One electron in BHe₆¹⁶⁺, with neighbouring nuclei 0.5 bohr apart

Nuclei of charges 5, 2, 2, 2, 2, 2 and 2 are fixed with the last six 0.5 bohr from the first, along ±x, ±y and ±z. In atomic units and in the continuum, an electron has h = −∇²/2 − Σ Zₖ/rₖ. Bound its lowest level E.

Final and intermediate bounds are rounded outwards (lower ones down, upper ones up), with their coefficients and those of P rounded in the safe direction and distances between nuclei down. Gaps come from the printed bounds.

1. The united atom. With kinetic shares 5/17, 2/17, 2/17, 2/17, 2/17, 2/17, 2/17, h is an average of atoms of charge 17, so E ≥ −17²/2 = −144.5.

2. One function on each nucleus. With K = (κ² − ∇²)/2, each 1/rₖ is K/κ on e^(−κrₖ) and at most K/(2κ) on its K-orthogonal complement (Coulomb Sturmians). In K's inner product their normalized overlap is S = (1 + κd)e^(−κd) at distance d. So h's nth level is at least −κ²/2 if Σ Zₖ + λₙ ≤ 2κ, where λₙ is the nth largest eigenvalue of SₖₗZₗ.
At κ = 11.1, S is at most 0.0255 (d = 0.5), 0.0035 (d = 0.5√2) and 0.0002 (d = 1), and λ₁ is at most the largest row sum with the weights 1, 0.043, 0.043, 0.043, 0.043, 0.043, 0.043:
nucleus 1: 5 + 0.516·0.0255 ≤ 5.014
nuclei 2, 3, 4, 5, 6 and 7: 2 + (5·0.0255 + 0.344·0.0035 + 0.086·0.0002)/0.043 ≤ 4.994
As 17 + 5.014 ≤ 2·11.1, E ≥ −11.1²/2 ≥ −61.61.

3. Sharing between pairs of nuclei. Take a charge 5/6 from each end of 1–2, 1–3, 1–4, 1–5, 1–6, 1–7 and a charge 7/6 from each end of 2–3, 4–5, 6–7, and share the kinetic energy in proportion to charge. That makes h an average of diatomics h′ with charges 17/2 and 17/2. Let R be a diatomic's length, and r₁ and r₂ the distances to its ends. Put ξ = (r₁ + r₂)/R, η = (r₂ − r₁)/R, x = η² and ψ = (ξ + c)^σ·e^(−pξ)P(x), with σ = 17R/(2p) − 1. Then h′ψ/ψ + 2p²/R² = (GP/P − f)/(2r₁r₂), where y = 1/(ξ + c),
f = σ[2pc + σ + 1 − 2(p(c² − 1) + cσ)y + (σ − 1)(c² − 1)y²] and GP = (1 − x)(p²P − 2P′ − 4xP″) + 4xP′.
By Barta's inequality, P > 0 and GP ≥ P·max f prove that h′ is at least −2p²/R². P comes from the power series, and a polynomial is nonnegative on [0, 1] if its coefficients' running sums are.
R = 0.5, p = 2.65: σ = 8.5/5.3 − 1 ≈ 0.60377, and c = 0.896 gives f ≤ 3.836 − 0.022y + 0.048y² ≤ 3.838 for 0 < y ≤ 1/1.896. P = 1 + 1.592x + 0.633x² + 0.116x³ has GP − 3.838P = 0.0005 + 0.003224x + 0.0159685x² + 0.7961595x³ − 0.81461x⁴, with running sums 0.0005, 0.003724, 0.0196925, 0.815852, 0.001242. So h′ ≥ −2·2.65²/0.5² ≥ −56.18.
R = 1, p = 4.74: σ = 17/9.48 − 1 ≈ 0.79325, and c = 0.9 gives f ≤ 8.191 + 0.297y + 0.032y² ≤ 8.357 for 0 < y ≤ 1/1.9. P = 1 + 7.05x + 9.94x² + 6.02x³ + 2.04x⁴ + 0.45x⁵ has GP − 8.357P = 0.0106 + 0.03213x + 0.062784x² + 0.217868x³ − 0.089328x⁴ + 10.015866x⁵ − 10.11042x⁶, with running sums 0.0106, 0.04273, 0.105514, 0.323382, 0.234054, 10.24992, 0.1395. So h′ ≥ −2·4.74²/1² ≥ −44.94.
Hence E ≥ −(10/17)·56.18 − (7/17)·44.94 = −43819/850 ≥ −51.56.

4. A ball around each nucleus. For any vector field F, −∇² ≥ div F − F². Take F outward, of size Z(1 − x²) with x = r/a, in disjoint balls of radius a, and zero outside. In a ball that leaves the potential −W, with W ≤ Z²(1 − x²)²/2 + 2Zx/a + Σ Zₖ/(dₖ − ax), summed over the other nuclei at distances dₖ. That sum is convex, so it lies below its chord. The resulting quartic is convex for x ≥ 0.6, and below that x² − x⁴/2 ≥ 0.82x². Outside the balls the attraction is harmonic, so it peaks on a surface, where it's below W. Hence E ≥ −max W.
Nucleus 1, a = 0.25: the chord runs from 12/0.5 = 24 to 12/0.25 = 48, so
W ≤ 36.5 + 64x − 25x² + 25x⁴/2 ≤ max(36.5 + 0.6·64 − 0.36·20.5, 88) = 88.
Nuclei 2, 3, 4, 5, 6 and 7, a = 0.25: the chord runs from 5/0.5 + 8/0.7071 + 2 ≤ 23.32 to 5/0.25 + 8/0.4571 + 2/0.75 ≤ 40.17, so
W ≤ 25.32 + 32.85x − 4x² + 2x⁴ ≤ max(25.32 + 0.6·32.85 − 0.36·3.28, 56.17) = 56.17.
So E ≥ −88.

5. A trial state. Put e^(−s) at nucleus 1, with s = 5.4r. Its kinetic energy is (1/2)·5.4², and its potential is 5.4·v(s), with v = 1/s − (1/s + 1)e^(−2s).
Charge 5 at the centre: v = 1.
Charge 12 at distance 0.5: s = 2.7 and v ≥ 0.36418.
So E ≤ (1/2)·5.4² − 5.4·(5 + 12·0.36418) ≤ −36.01.

Result: −51.56 ≤ E ≤ −36.01. Relative to the trial state's total binding, 36.01, the gaps are 301% (united atom), 71.1% (Sturmians), 43.2% (pairs of nuclei) and 144% (balls). The nuclei repel by 60/0.5 + 48/(0.5√2) + 12 ≥ 199.88, so the total is at least 148.32, above the −25/2 of separated nuclei.

Second case. Nuclei of charges 5, 2, 2, 2, 2, 2 and 2 are fixed with the last six 0.8 bohr from the first, along ±x, ±y and ±z.

1. The united atom. As in the last case.

2. One function on each nucleus.
At κ = 11.1, S is at most 0.0014 (d = 0.8), 0.0001 (d = 0.8√2) and 0.0001 (d = 1.6), and λ₁ is at most the largest row sum with the weights 1, 0.01, 0.01, 0.01, 0.01, 0.01, 0.01:
nucleus 1: 5 + 0.12·0.0014 ≤ 5.001
nuclei 2, 3, 4, 5, 6 and 7: 2 + (5·0.0014 + 0.08·0.0001 + 0.02·0.0001)/0.01 = 2.701
As 17 + 5.001 ≤ 2·11.1, E ≥ −11.1²/2 ≥ −61.61.

3. A ball around each nucleus.
Nucleus 1, a = 0.4: the chord runs from 12/0.8 = 15 to 12/0.4 = 30, so
W ≤ 27.5 + 40x − 25x² + 25x⁴/2 ≤ max(27.5 + 0.6·40 − 0.36·20.5, 55) = 55.
Nuclei 2, 3, 4, 5, 6 and 7, a = 0.4: the chord runs from 5/0.8 + 8/1.131 + 2/1.6 ≤ 14.58 to 5/0.4 + 8/0.731 + 2/1.2 ≤ 25.12, so
W ≤ 16.58 + 20.54x − 4x² + 2x⁴ ≤ max(16.58 + 0.6·20.54 − 0.36·3.28, 35.12) = 35.12.
So E ≥ −55.

4. A trial state. Put e^(−s) at nucleus 1, with s = 5r. Its kinetic energy is (1/2)·5², and its potential is 5·v(s), with v = 1/s − (1/s + 1)e^(−2s).
Charge 5 at the centre: v = 1.
Charge 12 at distance 0.8: s = 4 and v ≥ 0.24958.
So E ≤ (1/2)·5² − 5·(5 + 12·0.24958) ≤ −27.47.

Result: −55 ≤ E ≤ −27.47. Relative to the trial state's total binding, 27.47, the gaps are 426% (united atom), 124% (Sturmians) and 100% (balls). The nuclei repel by 60/0.8 + 48/(0.8√2) + 12/1.6 ≥ 124.92, so the total is at least 69.92, above the −25/2 of separated nuclei.

Third case. Nuclei of charges 5, 2, 2, 2, 2, 2 and 2 are fixed with the last six 1.65 bohr from the first, along ±x, ±y and ±z.

1. The united atom. As in the last case.

2. A ball around each nucleus.
Nucleus 1, a = 0.825: the chord runs from 12/1.65 ≤ 7.273 to 12/0.825 ≤ 14.55, so
W ≤ 19.773 + 19.40x − 25x² + 25x⁴/2 ≤ max(19.773 + 19.40²/(4·20.5), 26.673) ≤ 26.68.
Nuclei 2, 3, 4, 5, 6 and 7, a = 0.825: the chord runs from 5/1.65 + 8/2.333 + 2/3.3 ≤ 7.066 to 5/0.825 + 8/1.508 + 2/2.475 ≤ 12.18, so
W ≤ 9.066 + 9.963x − 4x² + 2x⁴ ≤ max(9.066 + 0.6·9.963 − 0.36·3.28, 17.029) ≤ 17.03.
So E ≥ −26.68.

3. A trial state. Put e^(−s) at nucleus 1, with s = 5r. Its kinetic energy is (1/2)·5², and its potential is 5·v(s), with v = 1/s − (1/s + 1)e^(−2s).
Charge 5 at the centre: v = 1.
Charge 12 at distance 1.65: s = 8.25 and v ≥ 0.12121.
So E ≤ (1/2)·5² − 5·(5 + 12·0.12121) ≤ −19.77.

Result: −26.68 ≤ E ≤ −19.77. Relative to the trial state's total binding, 19.77, the gaps are 631% (united atom) and 35.0% (balls). The nuclei repel by 60/1.65 + 48/(1.65√2) + 12/3.3 ≥ 60.57, so the total is at least 33.89, above the −25/2 of separated nuclei.